Two-dimensional BH⁵⁺ at a bond length of 0.4, odd in x: a lower bound from the local energy, built term by term

An electron moves in the xz plane around two fixed nuclei on the z axis: A, of charge 5, at z = −0.2, and B, of charge 1, at z = 0.2. The boron nucleus is A, not B. The electron's distances are a from A and b from B. E is the lowest level that is odd in x. In atomic units, without the constant Coulomb energy between A and B,
  H = −∇²/2 + V, with V = −5/a − 1/b.
A large variational calculation gives E ≈ −7.32929 (computed), and the continuum for this symmetry starts at 0. The task is to prove a lower bound without a basis set.

The configurations are |a − b| ≤ 0.4 ≤ a + b. Let c = (a² + b² − 0.16)/(2ab), the cosine of the angle between the directions to A and B. The lowest state is unique and has no nodes beyond those that its symmetry forces, so it is χ times a function of a and b, where χ = x. As ∇²χ = 0, ∇²(χf) = χΔf, where Δf = ∇²f + 2∇χ·∇f/χ. Then
  |∇a|² = 1, |∇b|² = 1, ∇a·∇b = c, Δa = 3/a, Δb = 3/b.

The local energy of φ = χ exp(−S) is
  W = Hφ/φ = V + ΔS/2 − |∇S|²/2.
For any state ψ of this form, integration by parts gives ⟨ψ|H − W|ψ⟩ = ∫|∇ψ − ψ∇φ/φ|²/2 ≥ 0, so E ≥ inf W (Barta's inequality). Here S must be finite inside the region. It may have cusps, but no kink across a line, which would add a delta function to W. W is concave in the coefficients of S, so optimizing them is a convex problem with one constraint for each configuration, and only a few constraints are active. Adding a multiple of f to S changes W at the rate Δf/2 − ∇S·∇f. It can raise the best bound by at most its coefficient times the sum of these rates, weighted by the active constraints' Lagrange multipliers. Limits are for ε → 0⁺. Where W diverges, the constraint is that its leading coefficient is not negative, and the rates are those of that coefficient. The rates use the printed coefficients. Multipliers and optimized values are only computed. The multipliers add up to 1, apart from those where W diverges, and negligible ones are left out. “Proved” means that W ≥ the bound, with its denominators cleared, was verified rigorously for all configurations by Bernstein subdivision. Proved bounds are rounded down, and the gaps and their percentages come from the bounds and E as printed.

Start with S = αa + βb, for which
  W = (3α − 10)/(2a) + (3β − 2)/(2b) − α²/2 − β²/2 − αβc.
With β = 0.67 and α = 3.334, E ≥ −8.02 is proved, which leaves a gap of 0.69 to the computed E.
At the optimum, the active constraints are:
  (1) a = 1, b = 1.4 (on the axis, on the side of A): W = −α²/2 − αβ − β²/2 + 3α/2 + 15β/14 − 40/7, multiplier 1
  (2) a = 0.4 + ε, b = ε (at B): εW → 3β/2 − 1, multiplier 2
  (3) a = ε, b = 0.4 + ε (at A): εW → 3α/2 − 5, multiplier 1.7
Constraint (1) lies on a = b − 0.4, where
  W = (3β − 2)/(2b) − (α + β)²/2 + 5(3α − 10)/(2(5b − 2)).

Each new term comes from a scan of simple ones, with constants sized from the variational wave function. Every candidate in turn is added, with all the coefficients roughly optimized, and one is picked by how much of the gap it closes, with a penalty for a long Δf. The other candidates shown are sampled afterwards, favouring those that gain, but leaving out any that beat it or nearly tie. Pairs of the candidates shown are tried too, though some may be skipped. A pair is kept only if it looks clearly better than those tried that include the term picked and have no tiny coefficient. The search also tries dropping a term that it added earlier, or changing any constant in it. These tries are reported only when they are adopted.

Round 1. About 50 candidates are tried for a term γf, including these:
  f = ln(2.4 − a + b), Δf = −3/(a(2.4 − a + b)) + 3/(b(2.4 − a + b)) + 2(c − 1)/(2.4 − a + b)².
  f = ln(1 + a²), Δf = 8/(1 + a²) − 4a²/(1 + a²)².
  f = ln(0.5 + a + b), Δf = 3/(a(0.5 + a + b)) + 3/(b(0.5 + a + b)) − 2(1 + c)/(0.5 + a + b)².
  f = ln(1 + a + b), Δf = 3/(a(1 + a + b)) + 3/(b(1 + a + b)) − 2(1 + c)/(1 + a + b)².
  f = (a − b)²/(0.1 + (a − b)²), Δf = 16(1 − 55a² + 110ab − 55b²)/(5ab(1 + 10a² − 20ab + 10b²)³).
  f = ln(0.1 + (a − b)²), Δf = 6(a − b)/(a(0.1 + (a − b)²)) − 6(a − b)/(b(0.1 + (a − b)²)) + 4(1 − c)/(0.1 + (a − b)²) + 8(a − b)²(c − 1)/(0.1 + (a − b)²)².
One more from the sample is left out, because its weighted sum of rates is unreliable.
With all the coefficients optimized again:
  f | rates at (1), (2), (3) | weighted sum | best γ | bound
  ln(2.4 − a + b) | −0.15, 0.75, −0.54 | 0.43 | 2.6 | −7.41
  ln(1 + a²) | −2.5, 0, 0 | −2.5 | no gain (meaning under about 1% of what is left to gain)
  ln(0.5 + a + b) | −2.1, 1.7, 1.7 | 4.2 | no gain
  ln(1 + a + b) | −1.8, 1.1, 1.1 | 2.3 | no gain
  (a − b)²/(0.1 + (a − b)²) | −0.51, −1.8, −1.8 | −7.2 | −0.071 | −7.72
  ln(0.1 + (a − b)²) | −1.3, −4.6, −4.6 | −18 | −0.045 | −7.54
Keep ln(2.4 − a + b), so that S = αa + βb + γ ln(2.4 − a + b).
With γ = 2.6, β = −0.58 and α = 4.32, E ≥ −7.41 is proved, which leaves a gap of 0.081.
At the optimum, the active constraints are:
  (1) a = 0.39, b = 0.57 (on the side of A): multiplier 0.89
  (2) a = 0.68, b = 0.28 (on the axis, on the side of B): multiplier 0.11
Constraint (2) lies on a = 0.4 + b, where
  W = (6β + 3γ − 4)/(4b) − (α + β)²/2 + 5(6α − 3γ − 20)/(4(2 + 5b)).

Round 2. About 45 candidates are tried for a term δf, including these:
  f = (a − b)²/(0.05 + (a − b)²), Δf = 32(1 − 85a² + 170ab − 85b²)/(5ab(1 + 20a² − 40ab + 20b²)³).
  f = ln(3 + a² + b²), Δf = 8(152 + 25a² + 25b²)/(25(3 + a² + b²)²).
  f = a²/(2 + a), Δf = 8/(2 + a) − 7a/(2 + a)² + 2a²/(2 + a)³.
  f = (a − b)²/(0.1 + (a − b)²).
  f = (a − b)⁵, Δf = 15(a − b)⁴/a − 15(a − b)⁴/b + 40(1 − c)(a − b)³.
With all the coefficients optimized again:
  f | rates at (1), (2) | weighted sum | best δ | bound
  (a − b)²/(0.05 + (a − b)²) | −3.4, −2.9 | −3.3 | −0.00052 | −7.406
  ln(3 + a² + b²) | 0.44, 0.084 | 0.40 | 0.18 | −7.346
  a²/(2 + a) | 0.36, −0.47 | 0.27 | 0.15 | −7.374
  (a − b)²/(0.1 + (a − b)²) | −0.72, −3.7 | −1.0 | −0.0014 | −7.407
  (a − b)⁵ | −0.031, −0.40 | −0.072 | −0.062 | −7.404
Keep ln(3 + a² + b²), so that S = αa + βb + γ ln(2.4 − a + b) + δ ln(3 + a² + b²).
With δ = 0.18, γ = 2.86, β = −0.748 and α = 4.3765, E ≥ −7.3464 is proved, which leaves a gap of 0.017.
At the optimum, the active constraints are:
  (1) a = 0.29, b = 0.48 (on the side of A): multiplier 0.53
  (2) a = 0.9, b = 1 (on the side of A): multiplier 0.42
  (3) a = 0.56, b = 0.16 (on the axis, on the side of B): multiplier 0.05

Round 3. About 45 candidates are tried for a term ηf, including these:
  f = ab, Δf = 3a/b + 3b/a + 2c. It makes ε²W → −2η² at a = 1/ε + 0.4, b = 1/ε, so η = 0.
  f = (a − b)³, Δf = −9a²/b + 39a + 9b²/a − 39b − 12ac + 12bc.
  f = ab/(3 + a + b), Δf = 3a/(b(3 + a + b)) + 3b/(a(3 + a + b)) + 2c/(3 + a + b) − a(5 + 2c)/(3 + a + b)² − b(5 + 2c)/(3 + a + b)² + 4ab(1 + c)/(3 + a + b)³.
  f = ln(a + b), Δf = 3/(a(a + b)) + 3/(b(a + b)) − 2(1 + c)/(a + b)².
With all the coefficients optimized again:
  f | rates at (1), (2), (3) | weighted sum | best η | bound
  (a − b)³ | −0.43, −0.052, −3.2 | −0.41 | −0.012 | −7.3421
  ab/(3 + a + b) | 0.32, −0.57, 0.95 | −0.022 | −0.22 | −7.3451
  ln(a + b) | 0.66, −2.7, 2.6 | −0.65 | −0.018 | −7.3383
Keep ln(a + b), so that S = αa + βb + γ ln(2.4 − a + b) + δ ln(3 + a² + b²) + η ln(a + b).
With η = −0.018, δ = 0.098, γ = 2.72, β = −0.648 and α = 4.357, E ≥ −7.3386 is proved, which leaves a gap of 0.0093.
At the optimum, the active constraints are:
  (1) a = 0.3, b = 0.49 (on the side of A): multiplier 0.527
  (2) a = 0.77, b = 0.9 (on the side of A): multiplier 0.47
  (3) a = 0.1, b = 0.3 (between A and B, on the side of A): multiplier 0.003
  (4) a = 0.4 + ε, b = ε (at B): εW → 3β/2 + 3γ/4 + 15η/4 − 1, multiplier 0.25

Round 4. About 40 candidates are tried for a term ζf, including these:
  f = (a − b)²/(0.05 + (a − b)²).
  f = (a − b)⁵.
  f = (a − b)³.
  f = 1/(a² + b²), Δf = −32/(25(a² + b²)³).
  f = ln(0.6 − a + b), Δf = −3/(a(0.6 − a + b)) + 3/(b(0.6 − a + b)) + 2(c − 1)/(0.6 − a + b)².
With all the coefficients optimized again:
  f | rates at (1), (2), (3), (4) | weighted sum | best ζ | bound
  (a − b)²/(0.05 + (a − b)²) | −5.7, 0.013, −30, −1.4 | −3.4 | −0.00043 | −7.3372
  (a − b)⁵ | −0.053, −0.0046, −0.29, −0.19 | −0.078 | −0.046 | −7.3355
  (a − b)³ | −0.40, −0.081, −1.9, −0.72 | −0.43 | −0.014 | −7.3327
  1/(a² + b²) | 23, 5.8, −760, 0 | 13 | 0.000017 | −7.3381
  ln(0.6 − a + b) | −1.6, −0.18, −8.4, 7.5 | 0.92 | 0.015 | −7.3343
Keep (a − b)³, so that S = αa + βb + γ ln(2.4 − a + b) + δ ln(3 + a² + b²) + η ln(a + b) + ζ(a − b)³.
With ζ = −0.014, η = −0.018, δ = 0.098, γ = 2.691, β = −0.6397 and α = 4.34613, E ≥ −7.3328 is proved, which leaves a gap of 0.0035.
At the optimum, the active constraints are:
  (1) a = 0.8, b = 0.84 (on the side of A): multiplier 0.468
  (2) a = 0.33, b = 0.48 (on the side of A): multiplier 0.45
  (3) a = 0.51, b = 0.25 (on the side of B): multiplier 0.08
  (4) a = 0.35, b = 0.05 (between A and B, on the side of B): multiplier 0.002
  (5) a = ε, b = 0.4 + ε (at A): εW → 1.5α − 15γ/28 + 0.72ζ + 3.75η − 5, multiplier 0.29

Round 5. About 40 candidates are tried for a term κf, including these:
  f = a²/(0.1 + a²), Δf = 80/(1 + 10a²)³.
  f = (a − b)⁵.
  f = ln(0.3 + a² + b²), Δf = 32(17 + 25a² + 25b²)/(3 + 10a² + 10b²)².
  f = ab/(3 + a + b).
  f = ln(2 + b), Δf = 3/(b(2 + b)) − 1/(2 + b)².
With all the coefficients optimized again:
  f | rates at (1), (2), (3), (4), (5) | weighted sum | best κ | bound
  a²/(0.1 + a²) | −0.98, −0.95, −1.9, 0.19, 0 | −1.0 | −0.00030 | −7.3325
  (a − b)⁵ | −0.00015, −0.029, 0.037, −0.16, 0.19 | 0.045 | 0.0055 | −7.3325
  ln(0.3 + a² + b²) | −4.0, 2.9, 2.6, 14, 0 | −0.33 | −0.0018 | −7.3322
  ab/(3 + a + b) | −0.426, 0.251, 0.491, 3.02, 0.176 | 0.0099 | 0.11 | −7.3316
  ln(2 + b) | −0.62, 0.26, 1.4, 16, 0 | −0.029 | −0.0079 | −7.3326
Keep ab/(3 + a + b), so that S = αa + βb + γ ln(2.4 − a + b) + δ ln(3 + a² + b²) + η ln(a + b) + ζ(a − b)³ + κab/(3 + a + b).
With κ = 0.12, ζ = −0.018, η = −0.0185, δ = 0.055, γ = 2.523, β = −0.56983 and α = 4.276, E ≥ −7.3317 is proved, which leaves a gap of 0.0024.

In all, S = 4.276a − 0.56983b + 2.523 ln(2.4 − a + b) + 0.055 ln(3 + a² + b²) − 0.0185 ln(a + b) − 0.018(a − b)³ + 0.12ab/(3 + a + b)
gives E ≥ −7.3317. The gap is 0.35% of the first one, and 0.033% of the binding energy. Optimized, all the terms give −7.3316, and leaving out one that was added earlier would give:
  without ln(2.4 − a + b): −7.83
  without ln(3 + a² + b²): −7.3362
  without ln(a + b): −7.3418
  without (a − b)³: −7.3382